Bounds on LiH₅⁶⁺ (regular hexagon, R = 1.5 bohr) carried over from other molecules

Two electrons move in the continuum around fixed nuclei: Li, H(1), H(2), H(3), H(4) and H(5) go round a regular hexagon of side R, where R = 1.5. In atomic units Ĥ = h₁ + h₂ + 1/r₁₂, with h = −∇²/2 − 3/r_Li − 1/r_H(1) − 1/r_H(2) − 1/r_H(3) − 1/r_H(4) − 1/r_H(5). Energies omit the nuclear repulsion, 4·1/1.5 + 2·3/1.5 + 4·1/2.598 + 2·3/2.598 + 2·1/3 + 3/3 ≈ 12.182. The point group is C2v, with Li at (0, 0, 1.13), H(1) at (0, 1.30, 0.38), H(2) at (0, 1.30, −1.13) and H(3) at (0, 0, −1.88) and the others placed by symmetry. How well do certified results for other charges and sizes bound the energy E of its lowest singlet and triplet, with no new integral?

Bounds are rounded outwards (lower ones down, upper ones up), with L/κ and its weighted sum rounded down and the cost of missing charge up. Percentages come from the printed numbers.

Let another molecule have the certified lower bound L, and fit on some of these centres when enlarged κ times. Scaling gives κT − ΣZ/r + 1/r₁₂ ≥ L/κ with its charges Z, where T is the kinetic energy. Averaging over equivalent placings shares those charges out. From a library of solved molecules of comparable charge and size, a linear program picks some, with weights w that use no more repulsion than Ĥ has (Σw ≤ 1), and leave a share t = 1 − Σwκ ≥ 0 of T. If charges totalling z are missing once w is rounded down, they and tT are bounded like a hydrogenic atom, which costs z²/t for singlets and 5z²/(8t) for triplets. Then E is at least Σ wL/κ less that cost. Each row names a molecule, its charges and the centres that it is put on, and κ is the first two centres' distance here over that in the molecule (rounded up if irrational).

singlets of diatomics | L | κ | Z at Li | Z at H(1) | Z at H(2) | Z at H(3) | L/κ | w
Be₂⁶⁺ (4, 4) on Li, H(3) | −18.805 | 3/2.5 = 1.2 | 4 | 0 | 0 | 4 | −15.671 | 0.051
B₂⁸⁺ (5, 5) on Li, H(2) | −29.508 | 2.598076/2 ≈ 1.29904 | 5 | 0 | 2.5 | 0 | −22.716 | 0.4
B₂⁸⁺ (5, 5) on H(1), H(3) | −29.508 | 2.598076/2 ≈ 1.29904 | 0 | 2.5 | 0 | 5 | −22.716 | 0.158
B₂⁸⁺ (5, 5) on H(1), H(5) | −29.508 | 2.598076/2 ≈ 1.29904 | 0 | 5 | 0 | 0 | −22.716 | 0.041
C₂¹⁰⁺ (6, 6) on Li, H(1) | −44.857 | 1.5/1.25 = 1.2 | 6 | 3 | 0 | 0 | −37.381 | 0.132
weighted sum |  | 0.99772496 | 2.996 | 0.996 | 1 | 0.994 | −19.3404 | 0.782

With z = 0.004 + 2·0.004 + 0.006 and t = 0.00227504, E ≥ −19.3404 − 0.1425 = −19.4829.

singlets of up to four centres | L | κ | Z at Li | Z at H(1) | Z at H(2) | Z at H(3) | L/κ | w
He₃⁴⁺ (2, 2, 2) on H(1), Li, H(5) | −7.411 | 1.5/2 = 0.75 | 2 | 2 | 0 | 0 | −9.882 | 0.1
LiHe₂⁵⁺ (3, 2, 2) on Li, H(1), H(2) | −10.540 | 1.5/2 = 0.75 | 3 | 1 | 1 | 0 | −14.054 | 0.153
Be₂Li⁹⁺ (4, 3, 4) on Li, H(1), H(2) | −24.262 | 1.5/1.25 = 1.2 | 4 | 1.5 | 2 | 0 | −20.219 | 0.319
Li₂H₂⁶⁺ (3, 1, 1, 3) on Li, H(1), H(2), H(3) | −13.601 | 1.5/1.25 = 1.2 | 3 | 0.5 | 0.5 | 3 | −11.335 | 0.333
LiHe₂⁵⁺ (3, 2, 2) on Li, H(2), H(4) | −11.419 | 2.598076/2 ≈ 1.29904 | 3 | 0 | 2 | 0 | −8.791 | 0.02
weighted sum |  | 0.9981308 | 2.994 | 0.998 | 0.9975 | 0.999 | −13.5387 | 0.925

With z = 0.006 + 2·0.002 + 2·0.0025 + 0.001 and t = 0.0018692, E ≥ −13.5387 − 0.1370 = −13.6757.

singlets of up to six centres | L | κ | Z at Li | Z at H(1) | Z at H(2) | Z at H(3) | L/κ | w
LiHe₂⁵⁺ (3, 2, 2) on Li, H(1), H(2) | −10.540 | 1.5/2 = 0.75 | 3 | 1 | 1 | 0 | −14.054 | 0.002
Be₃¹⁰⁺ (4, 4, 4) on H(1), Li, H(5) | −27.412 | 1.5/1.25 = 1.2 | 4 | 4 | 0 | 0 | −22.844 | 0.079
BeLi⁵⁺ (4, 3) on Li, H(3) | −16.063 | 3/2.5 = 1.2 | 4 | 0 | 0 | 3 | −13.386 | 0.106
NB¹⁰⁺ (7, 5) on Li, H(2) | −52.809 | 2.598076/1.25 ≈ 2.07847 | 7 | 0 | 2.5 | 0 | −25.408 | 0.12
BeHeH⁵⁺ (4, 2, 1) on Li, H(2), H(4) | −16.669 | 2.598076/2 ≈ 1.29904 | 4 | 0 | 1.5 | 0 | −12.832 | 0.01
HeH₅⁵⁺ (2, 1, 1, 1, 1, 1) on Li, H(1), H(2), H(3), H(4), H(5) | −6.725 | 1.5/2 = 0.75 | 2 | 1 | 1 | 1 | −8.967 | 0.679
weighted sum |  | 0.9951568 | 2.984 | 0.997 | 0.996 | 0.997 | −12.5176 | 0.996

With z = 0.016 + 2·0.003 + 2·0.004 + 0.003 and t = 0.0048432, E ≥ −12.5176 − 0.2249 = −12.7425. From above, the library's best singlet trial function for this shape, that of HeH₅⁵⁺ (2, 1, 1, 1, 1, 1) on Li, H(1), H(2), H(3), H(4), H(5), with κ = 0.75, has T ≤ 2.628, 1/r₁₂ ≤ 0.792 and Σ1/r ≥ 3.013 at Li, 1.100 at H(1)/H(5), 0.668 at H(2)/H(4) and 0.579 at H(3), so E ≤ 2.628/0.75² + (0.792 − 3·3.013 − 2·1.100 − 2·0.668 − 0.579)/0.75 ≤ −11.810.

triplets of diatomics | L | κ | Z at Li | Z at H(1) | Z at H(2) | Z at H(3) | L/κ | w
BeLi⁵⁺ (4, 3) on Li, H(1) | −15.518 | 1.5/2 = 0.75 | 4 | 1.5 | 0 | 0 | −20.691 | 0.248
Be₂⁶⁺ (4, 4) on Li, H(3) | −18.805 | 3/2.5 = 1.2 | 4 | 0 | 0 | 4 | −15.671 | 0.001
B₂⁸⁺ (5, 5) on Li, H(2) | −29.508 | 2.598076/2 ≈ 1.29904 | 5 | 0 | 2.5 | 0 | −22.716 | 0.4
B₂⁸⁺ (5, 5) on H(1), H(3) | −29.508 | 2.598076/2 ≈ 1.29904 | 0 | 2.5 | 0 | 5 | −22.716 | 0.198
B₂⁸⁺ (5, 5) on H(1), H(5) | −29.508 | 2.598076/2 ≈ 1.29904 | 0 | 5 | 0 | 0 | −22.716 | 0.026
weighted sum |  | 0.99780096 | 2.996 | 0.997 | 1 | 0.994 | −19.3219 | 0.873

With z = 0.004 + 2·0.003 + 0.006 and t = 0.00219904, E ≥ −19.3219 − 0.0728 = −19.3947.

triplets of up to four centres | L | κ | Z at Li | Z at H(1) | Z at H(2) | Z at H(3) | L/κ | w
LiHe₂⁵⁺ (3, 2, 2) on Li, H(1), H(2) | −10.130 | 1.5/2 = 0.75 | 3 | 1 | 1 | 0 | −13.507 | 0.349
Li₃⁷⁺ (3, 3, 3) on Li, H(1), H(2) | −15.716 | 1.5/1.5 = 1 | 3 | 1.5 | 1.5 | 0 | −15.716 | 0.268
Li₃⁷⁺ (3, 3, 3) on H(1), Li, H(5) | −15.716 | 1.5/1.5 = 1 | 3 | 3 | 0 | 0 | −15.716 | 0.016
He₄⁶⁺ (2, 2, 2, 2) on H(1), Li, H(5), H(4) | −11.723 | 1.5/1.25 = 1.2 | 2 | 2 | 1 | 0 | −9.770 | 0.016
Li₂H₂⁶⁺ (3, 1, 1, 3) on Li, H(1), H(2), H(3) | −13.595 | 1.5/1.25 = 1.2 | 3 | 0.5 | 0.5 | 3 | −11.330 | 0.333
Be₃¹⁰⁺ (4, 4, 4) on Li, H(2), H(4) | −28.469 | 2.598076/1.25 ≈ 2.07847 | 4 | 0 | 4 | 0 | −13.698 | 0.016
weighted sum |  | 0.99780552 | 2.994 | 0.9975 | 0.9975 | 0.999 | −13.3257 | 0.998

With z = 0.006 + 2·0.0025 + 2·0.0025 + 0.001 and t = 0.00219448, E ≥ −13.3257 − 0.0824 = −13.4081.

triplets of up to six centres | L | κ | Z at Li | Z at H(1) | Z at H(2) | Z at H(3) | L/κ | w
HeH₅⁵⁺ (2, 1, 1, 1, 1, 1) on Li, H(1), H(2), H(3), H(4), H(5) | −6.423 | 1.5/2 = 0.75 | 2 | 1 | 1 | 1 | −8.564 | 1
weighted sum |  | 0.75 | 2 | 1 | 1 | 1 | −8.5640 | 1

With z = 1 and t = 0.25, E ≥ −8.5640 − 2.5000 = −11.0640. From above, the library's best triplet trial function for this shape, that of HeH₅⁵⁺ (2, 1, 1, 1, 1, 1) on Li, H(1), H(2), H(3), H(4), H(5), with κ = 0.75, has T ≤ 2.599, 1/r₁₂ ≤ 0.344 and Σ1/r ≥ 2.335 at Li, 0.944 at H(1)/H(5), 0.917 at H(2)/H(4) and 0.968 at H(3), so E ≤ 2.599/0.75² + (0.344 − 3·2.335 − 2·0.944 − 2·0.917 − 0.968)/0.75 ≤ −10.514.

Solving this system directly shows the losses. In brackets is each bound's distance from the direct upper bound, relative to the ionization energy (the ion's ground energy, from a separate trial function, less this level's upper bound: −6.957 + 12.222 = 5.265 for ¹A₁, −6.957 + 10.655 = 3.698 for ³A₁):

spin | direct enclosure | direct, without electron repulsion | carried lower bounds | carried upper bound
singlet | [−12.222317, −12.222187] | −13.928 (32%) | −19.4829 (138%), −13.6757 (28%), −12.7425 (9.9%) | −11.810 (7.8%)
triplet | [−10.65789, −10.65539] | −11.222 (15%) | −19.3947 (236%), −13.4081 (74%), −11.0640 (11%) | −10.514 (3.8%)

The carried bounds alone put the triplet at least 0.7460 above the singlet.